What does it cost to align the spins of Es³²⁺?

The einsteinium ion Es³²⁺ has 67 electrons and a fixed nucleus, with H = Σᵢ(−½∇ᵢ² − 99/rᵢ) + W (continuum, nonrelativistic, atomic units), where W sums 1/rᵢⱼ over 2211 pairs. Bound the lowest energy E(S) at total spin S = 1/2, 11/2, 21/2, 31/2, 41/2, 51/2, 57/2, 65/2 and 67/2, and compare it with the ground state's, E₀.

Bounds, including those on the percentage cost of full polarization, are rounded outwards (lower ones down, upper ones up). Gaps and percentages come from the printed numbers.

The Hartree–Fock determinant [Kr] 4d¹⁰ 4f¹⁴ 5s² 5p⁵ ²P° gives E₀ ≤ −30097. A multiplet of spin S or more has a component with 67/2 + S electrons up and 67/2 − S down, which fill levels separately. Without W, shell n holds n² of each at −4900.5/n²:

S | up, by shell | down, by shell | Σ 1/(2n²) | E(S) ≥
1/2 | 1 + 4 + 9 + 16 + 4 | 1 + 4 + 9 + 16 + 3 | 207/50 | −40577
11/2 | 1 + 4 + 9 + 16 + 9 | 1 + 4 + 9 + 14 | 1647/400 | −40356
21/2 | 1 + 4 + 9 + 16 + 14 | 1 + 4 + 9 + 9 | 3249/800 | −39805
31/2 | 1 + 4 + 9 + 16 + 19 | 1 + 4 + 9 + 4 | 801/200 | −39254
41/2 | 1 + 4 + 9 + 16 + 24 | 1 + 4 + 8 | 883/225 | −38464
51/2 | 1 + 4 + 9 + 16 + 25 + 4 | 1 + 4 + 3 | 67/18 | −36482
57/2 | 1 + 4 + 9 + 16 + 25 + 7 | 1 + 4 | 259/72 | −35257
65/2 | 1 + 4 + 9 + 16 + 25 + 11 | 1 | 227/72 | −30901
67/2 | 1 + 4 + 9 + 16 + 25 + 12 | 0 | 8/3 | −26136

This already excludes S = 67/2 for the ground state. Smearing the 67 electrons to Gaussians of width s lowers their repulsion, and their difference from a screening charge (charges q shaped like exp(−r²/a²)) has a positive Coulomb energy. Dropping that square gives Onsager's inequality W ≥ Σᵢu(rᵢ) − D, with u(r) = maxₛ[Σq erf(r/√(a² + s²))/r − 1/(√(2π)s)] and D = ΣΣqq′/√(π(a² + a′²)). That leaves independent electrons, whose lowest levels we add up. In −½∇² − 99/r + u with no condition on the spin, (q, a) = (3, 0.019), (11.5, 0.065), (26.8, 0.18), (25.4, 0.38) gives D ≤ 9070.82 and, per electron, the lower bounds 1s² −4369.68, 2s² −805.43, 2p⁶ −784.50, 3s² −236.63, 3p⁶ −225.80, 3d¹⁰ −205.03, 4s² −88.32, 4p⁶ −83.06, 4d¹⁰ −73.07, 4f¹⁴ −59.13, 5s² −43.25, 5p⁵ −40.87, so E₀ ≥ −21459.95 − 9070.82 ≥ −30531.

Refitting the screening for each S, and taking a determinant of that spin, brackets each excitation energy:

S | determinant | E(S) ≤ | E(S) ≥ | E(S) − E₀
1/2 | [Kr] 4d¹⁰ 4f¹⁴ 5s² 5p⁵ | −30097 | −30531 | 0 to 434
11/2 | [Kr] 4d¹⁰ 4f¹² 5s 5p³ 5d⁵ | −30041 | −30469 | 0 to 490
21/2 | [Kr] 4d¹⁰ 4f⁷ 5s 5p³ 5d⁵ 5f⁵ | −29898 | −30312 | 0 to 633
31/2 | [Kr] 4d⁵ 4f⁷ 5s 5p³ 5d⁵ 5f⁷ 5g³ | −29657 | −30056 | 41 to 874
41/2 | [Ar] 3d⁹ 4s 4p³ 4d⁵ 4f⁷ 5s 5p³ 5d⁵ 5f⁷ 5g⁸ | −29215 | −29591 | 506 to 1316
51/2 | [Ne] 3s² 3p⁵ 3d⁵ 4s 4p³ 4d⁵ 4f⁷ 5s 5p³ 5d⁵ 5f⁷ 5g⁹ 6s 6p³ | −28183 | −28521 | 1576 to 2348
57/2 | [Ne] 3s 3p³ 3d⁵ 4s 4p³ 4d⁵ 4f⁷ 5s 5p³ 5d⁵ 5f⁷ 5g⁹ 6s 6p³ 6d³ | −27467 | −27778 | 2319 to 3064
65/2 | 1s² 2s 2p³ 3s 3p³ 3d⁵ 4s 4p³ 4d⁵ 4f⁷ 5s 5p³ 5d⁵ 5f⁷ 5g⁹ 6s 6p³ 6d⁵ 6f² | −24115 | −24356 | 5741 to 6416
67/2 | 1s 2s 2p³ 3s 3p³ 3d⁵ 4s 4p³ 4d⁵ 4f⁷ 5s 5p³ 5d⁵ 5f⁷ 5g⁹ 6s 6p³ 6d⁵ 6f³ | −19643 | −19846 | 10251 to 10888

Here are the certificates for four of these rows. For S = 21/2, (q, a) = (3, 0.019), (12.1, 0.066), (25.9, 0.18), (25.8, 0.45) and D ≤ 8600.24 (the unrounded sum of self-energies near 189, 885, 1487, 590 and cross terms near 596, 484, 194, 1844, 775, 1556). For S = 31/2, (q, a) = (2.7, 0.018), (9.3, 0.058), (23.5, 0.15), (31.2, 0.44) and D ≤ 8315.03 (the unrounded sum of self-energies near 162, 595, 1469, 883 and cross terms near 467, 474, 216, 1533, 738, 1780). For S = 57/2, (q, a) = (2.6, 0.018), (9.5, 0.058), (18.6, 0.18), (35.6, 0.49) and D ≤ 6801.84 (the unrounded sum of self-energies near 150, 621, 767, 1032 and cross terms near 459, 302, 213, 1054, 773, 1431). For S = 67/2, (q, a) = (2.8, 0.029), (10.8, 0.098), (26, 0.27), (27.1, 0.61) and D ≤ 5667.89 (the unrounded sum of self-energies near 108, 475, 999, 480 and cross terms near 334, 303, 140, 1103, 535, 1192). Lower bounds on the filled levels:

subshell | S = 21/2 | S = 31/2 | S = 57/2 | S = 67/2
1s | 1↑ 1↓ −4378.81 | 1↑ 1↓ −4385.87 | 1↑ 1↓ −4444.07 | 1↑ −4557.26
2s | 1↑ 1↓ −814.79 | 1↑ 1↓ −821.93 | 1↑ 1↓ −872.20 | 1↑ −930.40
2p | 3↑ 3↓ −793.78 | 3↑ 3↓ −801.05 | 3↑ 3↓ −853.10 | 3↑ −919.84
3s | 1↑ 1↓ −245.90 | 1↑ 1↓ −251.55 | 1↑ −284.72 | 1↑ −309.40
3p | 3↑ 3↓ −235.13 | 3↑ 3↓ −240.91 | 3↑ −275.68 | 3↑ −302.90
3d | 5↑ 5↓ −214.49 | 5↑ 5↓ −220.62 | 5↑ −259.30 | 5↑ −290.13
4s | 1↑ 1↓ −94.40 | 1↑ 1↓ −97.92 | 1↑ −113.92 | 1↑ −124.32
4p | 3↑ 3↓ −89.20 | 3↑ 3↓ −92.80 | 3↑ −109.33 | 3↑ −120.52
4d | 5↑ 5↓ −79.41 | 5↑ −83.20 | 5↑ −100.99 | 5↑ −113.09
4f | 7↑ −66.15 | 7↑ −70.27 | 7↑ −90.31 | 7↑ −102.42
5s | 1↑ −45.56 | 1↑ −46.82 | 1↑ −53.43 | 1↑ −57.98
5p | 3↑ −43.13 | 3↑ −44.38 | 3↑ −51.08 | 3↑ −55.84
5d | 5↑ −38.67 | 5↑ −39.92 | 5↑ −46.78 | 5↑ −51.70
5f | 5↑ −32.92 | 7↑ −34.14 | 7↑ −41.19 | 7↑ −45.79
5g | empty | 3↑ −28.19 | 9↑ −34.51 | 9↑ −38.36
6s | empty | empty | 1↑ −30.17 | 1↑ −31.93
6p | empty | empty | 3↑ −28.96 | 3↑ −30.78
6d | empty | empty | 3↑ −26.77 | 5↑ −28.59
6f | empty | empty | empty | 3↑ −25.55

So E(21/2) ≥ −21711.41 − 8600.24 ≥ −30312, E(31/2) ≥ −21740.30 − 8315.03 ≥ −30056, E(57/2) ≥ −20975.28 − 6801.84 ≥ −27778 and E(67/2) ≥ −14177.84 − 5667.89 ≥ −19846. As −30056 > −30097, every ground state of Es³²⁺ has S ≤ 29/2. S = 21/2 is not excluded: its determinant is 199 above the best one, but its gap is 414. Between neighbouring rows the bounds prove E(31/2) < E(41/2), E(41/2) < E(51/2), E(51/2) < E(57/2), E(57/2) < E(65/2) and E(65/2) < E(67/2).

Each gap, split by evaluating the steps in the determinant, against its exchange energy X (uncertified):

S | gap | smearing loss | dropped square | the rest | X | gap/X
1/2 | 434 | 190 | 241 | 3 | 449 | 0.97
11/2 | 428 | 186 | 239 | 3 | 447 | 0.96
21/2 | 414 | 180 | 231 | 3 | 441 | 0.94
31/2 | 399 | 172 | 224 | 3 | 437 | 0.91
41/2 | 376 | 160 | 213 | 3 | 435 | 0.86
51/2 | 338 | 142 | 193 | 3 | 415 | 0.81
57/2 | 311 | 129 | 179 | 3 | 410 | 0.76
65/2 | 241 | 97 | 143 | 1 | 379 | 0.64
67/2 | 203 | 75 | 126 | 2 | 354 | 0.57

From S = 1/2 to 67/2 the antiparallel pairs, which no Fermi hole keeps apart, go from 1122 to 0, and the smearing loss from 42% to 21% of X. Full polarization costs between 34.0% and 35.7% of the total binding energy.